The Ising ferromagnet in a field on the kagome lattice, from its Lee–Yang zeros

The infinite kagome lattice has sites A, B and C in each cell (r₁,r₂). The bonds are A–B, A–B(−1,0), A–C, A–C(0,−1), B–C, B–C(1,−1) and their translates, where a bare letter means cell 0. Relative to all spins up, each bond of unlike spins has weight u = e^(−2βJ) = 3/5, and each down spin z = e^(−2βh) = 1/3. Bound p = lim (ln Z)/N per site.

Bounds are rounded outwards (lower ones down, upper ones up), and the table's gaps come from the printed numbers.

By Lee and Yang all zeros lie at z = e^(iθ), so p is the mean of g(x) = ½ ln(4/9 + (1/3)x) over x = 2 − 2cos θ in [0, 4], and g's derivatives alternate in sign. The cluster expansion p = Σ bₖzᵏ gives cₖ = ⟨cos kθ⟩ = −k bₖ, and then ⟨x⟩ = 2 − 2c₁, ⟨x²⟩ = 6 − 8c₁ + 2c₂, and so on.

A cell has three sites of coordination 4, six bonds, two triangles and no four-rings. Expanding the density of down spins on Weitz's tree of self-avoiding walks gives:
b₁ = u⁴, so c₁ = −81/625
b₂ = 2u⁶ − (5/2)u⁸, so c₂ ≈ −0.1026
b₃ = (2/3)u⁶ + 4u⁸ − 14u¹⁰ + (29/3)u¹², so c₃ ≈ −0.1040
b₄ = 4u⁸ + 2u¹⁰ − 55u¹² + 94u¹⁴ − (181/4)u¹⁶, so c₄ ≈ −0.08181
b₅ = u⁸ + 16u¹⁰ − 44u¹² − 138u¹⁴ + 567u¹⁶ − 638u¹⁸ + (1181/5)u²⁰, so c₅ ≈ −0.06709
b₆ = 10u¹⁰ + (112/3)u¹² − 334u¹⁴ + 101u¹⁶ + (7082/3)u¹⁸ − 5248u²⁰ + 4396u²² − (7939/6)u²⁴, so c₆ ≈ −0.04773
The next cₖ are about −0.0334, −0.0204, −0.00871, 0.00389, 0.0143.

For k = 0, 1, …, the moments mₖ = ⟨xᵏ⟩ begin 1, 1412/625, 533712/78125, then about 22.8644, 80.2681, 289.659. The means of (4 − x)xᵏ begin 1088/625, 172288/78125, then about 4.46170, 11.1893, 31.4137. These means, and the rules and series below, use the unrounded cₖ.

A Gauss, Radau or Lobatto rule replaces the spectrum by a few weighted nodes with the same moments up to order K, fixing none, one or both ends of x's range as nodes. The others are the roots of a polynomial that is orthogonal under the weight which vanishes at those ends. The rule integrates a Hermite interpolant of g, whose remainder has one sign, so rules with a node at 0 give lower bounds and the others upper bounds.
K = 1: Lobatto gives (272/625) g(0) + (353/625) g(4) ≈ −0.176 + 0.162, so p ≥ −0.014.
   Gauss gives g(1412/625), so p ≤ 0.091.
K = 2: Radau gives 0.2529 g(0) + 0.7471 g(3.024) ≈ −0.103 + 0.139, so p ≥ 0.036.
   Radau gives 0.63691 g(1.2668) + (659/1815) g(4) ≈ −0.0456 + 0.1045, so p ≤ 0.059.
K = 3: Lobatto gives 0.1627 g(0) + 0.55140 g(2.0232) + 0.2859 g(4) ≈ −0.06597 + 0.03096 + 0.08225, so p ≥ 0.0472.
   Gauss, from the roots of x² − 4.30129x + 2.88595, gives 0.45884 g(0.83181) + 0.54116 g(3.4695) ≈ −0.07482 + 0.12733, so p ≤ 0.0526.
K = 4: Radau, from the roots of x² − 5.043285x + 5.129656, gives 0.11061 g(0) + 0.437267 g(1.41303) + 0.45212 g(3.6303) ≈ −0.04485 − 0.01931 + 0.11383, so p ≥ 0.0496.
   Radau, from the roots of x² − 3.3196x + 1.6423, gives 0.3519 g(0.6050) + 0.42487 g(2.7146) + 0.22324 g(4) ≈ −0.07685 + 0.06364 + 0.06422, so p ≤ 0.0511.

Gaps are relative to the last row's midpoint, p ≈ 0.0505, and K = 9 is skipped.
K | p ≥ | p ≤ | gap/p
5 | 0.05028 | 0.05065 | 0.73%
6 | 0.050445 | 0.050545 | 0.20%
7 | 0.050490 | 0.050519 | 0.057%
8 | 0.0505030 | 0.0505109 | 0.016%
10 | 0.05050758 | 0.05050824 | 0.0013%
11 | 0.05050788 | 0.05050808 | 0.00040%
These rules and 11 exact moments took 1 s. Up to K = 1 the lower rules don't beat the trivial p ≥ 0. The cluster expansion begins with about 0.04320 + 0.005702 + 0.001284 + 0.0002525 ≈ 0.05044. Over a range of z, K = 8 gives:
z | p ≥ | p ≤
1/10 | 0.013510 | 0.013511
1/4 | 0.036244 | 0.036245
1/3 | 0.050503 | 0.050511
1/2 | 0.08365 | 0.08392
3/4 | 0.1469 | 0.1538
9/10 | 0.184 | 0.214

The magnetization is M = ⟨(8/9)/(4/9 + (1/3)x)⟩. That function's derivatives have the opposite signs, so the K = 11 rules swap sides and give 0.8803422 ≤ M ≤ 0.8803467. Using only |cₖ| ≤ 1 beyond order 11 would leave a gap of 4.5×10⁻⁷ in p, 2.3 times the one in the row K = 11.